A lower bound worked in full for BCl₂⁺ with Cl1–B–Cl2 at 120°, (4e, 3o)

The model geometry is linear, with these bond lengths in Å: each B–Cl 1.62. From there the angle Cl1–B–Cl2 is set to 120°. H is the Coulomb Hamiltonian of 4 electrons in the 3 natural orbitals of a ¹A₁ CASSCF/cc-pVDZ solution, with 17 inner orbitals (8 a₁, 1 a₂, 1 b₁, 7 b₂) kept full.

Orbitals (C2v labels; main atomic weights):
1 (a₂): nonbonding π; Cl 3p 99%
2 (b₁): π(B–Cl); Cl 3p 76%, B 2p 23%
3 (b₁): π*(B–Cl); B 2p 67%, Cl 3p 22%, non-valence 11%

With E_pq = Σ_σ a†_pσ a_qσ, and leaving out the constant energy of the nuclei and inner orbitals, H = Σ h_pq E_pq + ½ Σ (pq|rs)(E_pq E_rs − δ_qr E_ps). The integrals below, rounded to whole millihartrees (mEh), define this finite model, whose lower bounds say nothing about the continuum. Those not related to them by permutation symmetry are zero.
h₁₁ = −1644, h₂₂ = −1715, h₃₃ = −1311, h₂₃ = −3
(11|11) = 363, (22|22) = 353, (33|33) = 396, (11|22) = 350, (11|33) = 329, (22|33) = 350
(12|12) = 147, (13|13) = 58, (23|23) = 66
(11|23) = 36, (12|13) = 80, (22|23) = 4, (23|33) = −33

Enclose its lowest singlet energy E by a trial state and a certificate short enough to check.

Energy bounds are rounded outwards (lower ones down, upper ones up), and floors on eigenvalues are rounded down. Gaps come from the printed energies.

The determinant Φ with occupations |220⟩ has E₀ = 2h₁₁ + 2h₂₂ + (11|11) + (22|22) + 4(11|22) − 2(12|12) = −4896. These orthogonal functions have its spin:
E₃₂²Φ/2, with coupling to Φ (23|23) = 66, lies −2h₂₂ + 2h₃₃ − (22|22) + (33|33) − 4(11|22) + 4(11|33) + 2(12|12) − 2(13|13) = 945 above it
E₃₁²Φ/2, with coupling to Φ (13|13) = 58, lies −2h₁₁ + 2h₃₃ − (11|11) + (33|33) − 4(11|22) + 4(22|33) + 2(12|12) − 2(23|23) = 861 above it
On Φ and these, H − E₀ has the lower triangle [0; 66, 945; 58, 147, 861]. The coefficients 1, −0.06, −0.06 give E ≤ −4896 − 7.32/1.0072 ≤ −4903.26. Full CI, which is numerically exact, gives E ≤ −4903.277, so the correlation energy E₀ − E is 7.277 mEh.

On 4 electrons, H is a sum over pairs of K = (h + h′)/3 + v, where h and h′ act on the pair's two electrons and v is their repulsion. A singlet has on average 3 singlet and 3 triplet pairs. Each costs at least K's lowest eigenvalue for its spin (the D condition). The normalized pair 11 has 2×(−1644)/3 + 363 = −733.0, and 12 has (−1644 − 1715)/3 + 350 ± 147. Here are K's blocks, as rounded lower triangles, each with a floor on its eigenvalues that was proved by exact elimination.
Singlet 11, 22, 23, 33: [−733.0; 147.0, −790.3; 113.1, 4.2, −592.7; 58.0, 66.0, −48.1, −478.0] ≥ −926.8
Singlet 12, 13: [−622.7; 115.0, −598.0] ≥ −726.1
Triplet 12, 13: [−916.7; −45.0, −714.0] ≥ −926.3
Triplet 23: at least −724.7
So E ≥ −3×926.8 − 3×926.3 = −5559.3, a gap of 9015% of the correlation energy.

Holes give the Q condition. The full shell has the Fock elements F₁₁ = −1644 + 363 + 2×350 − 147 + 2×329 − 58 = −128, F₂₂ = −1715 + 353 + 2×350 − 147 + 2×350 − 66 = −175, F₃₃ = −1311 + 396 + 2×329 − 58 + 2×350 − 66 = 319 and F₂₃ = −40, and the energy tr(h + F) = −4654. Its 2 holes have −F for h and the same repulsion, and form one singlet pair.
Singlet 11, 22, 23, 33: [619.00; 147.00, 703.00; 113.14, 62.23, 272.00; 58.00, 66.00, 9.90, −242.00] ≥ −249.28
Singlet 12, 13: [800.00; 156.00, 196.00] ≥ 158.08
So E ≥ −4654 − 249.28 = −4903.28, which is exact but for rounding, since any state of one pair is allowed.